Sums of squares for a spin-½ chain with XX and XZ terms

Each site n ∈ ℤ has a spin ½, with Pauli matrices Xₙ, Yₙ, Zₙ, and

H = Σₙ [−XₙXₙ₊₁ + 0.75 XₙZₙ₊₁].

Bound the ground-state energy per site, e, by writing H as a constant plus squares.

Bounds are rounded outwards (lower ones down, upper ones up), but values after ≈ are rounded to the nearest. Gaps come from the printed numbers.

Term by term, e ≥ −1.75. Anticommuting terms do better, with a term shared among its translates where that helps: (0.375X₁Z₂ − X₂X₃ + 0.375X₂Z₃)² = 1.28125, so e ≥ −√1.28125 ≥ −1.132.

A square A†A has a nonnegative mean, and a Pauli string's lies in [−1, 1]. Write ≃ for equality once summed over translates.
A = 9 + 3X₁Z₂ − 8X₂X₃ + 3X₂Z₃ has A†A = 163 + 54X₁Z₂ − 144X₂X₃ + 54X₂Z₃ ≃ 163 − 144X₁X₂ + 108X₁Z₂.
The summand of H is then ≃ (1/144) A†A − 163/144, so e ≥ −163/144 ≈ −1.1319. That does no better than the anticommuting sets.

Matrix-product states of bond dimension χ give e ≤ −1.128472 (χ = 2) and −1.128474 (χ = 4 to 32). The best product state found has −1.125000, which puts the correlation energy at about 0.003474. Gaps to −1.128474 below are fractions of that.

A semidefinite program finds the best squares built from all strings, of limited length, in a window of sites, with leftover terms of H bounded by their size:

most factors | most sites spanned | window | strings | e ≥ | gap | time
1 | 1 | 4 | 13 | −1.25001 | 35× | 0.02 s
1 | 1 | 12 | 37 | −1.25001 | 35× | 0.03 s
2 | 2 | 4 | 40 | −1.13193 | 99.5% | 0.03 s
2 | 2 | 10 | 112 | −1.1300 | 44% | 0.1 s
2 | 3 | 6 | 100 | −1.1298 | 38% | 0.1 s
3 | 3 | 4 | 112 | −1.13193 | 99.5% | 0.06 s
3 | 3 | 6 | 208 | −1.12867 | 5.6% | 0.5 s
2 | 3 | 10 | 184 | −1.1296 | 32% | 0.8 s
3 | 3 | 8 | 304 | −1.128490 | 0.46% | 3 s
3 | 4 | 6 | 397 | −1.12867 | 5.6% | 3 s

So −1.128490 ≤ e ≤ −1.128474. The lower bound comes from the row (3, 3, 8), by a separate certificate that is not printed.

uncertified mean | best row's optimum | trial state
XₙXₙ₊₁ | 0.892 | 0.892
XₙZₙ₊₁ | −0.316 | −0.316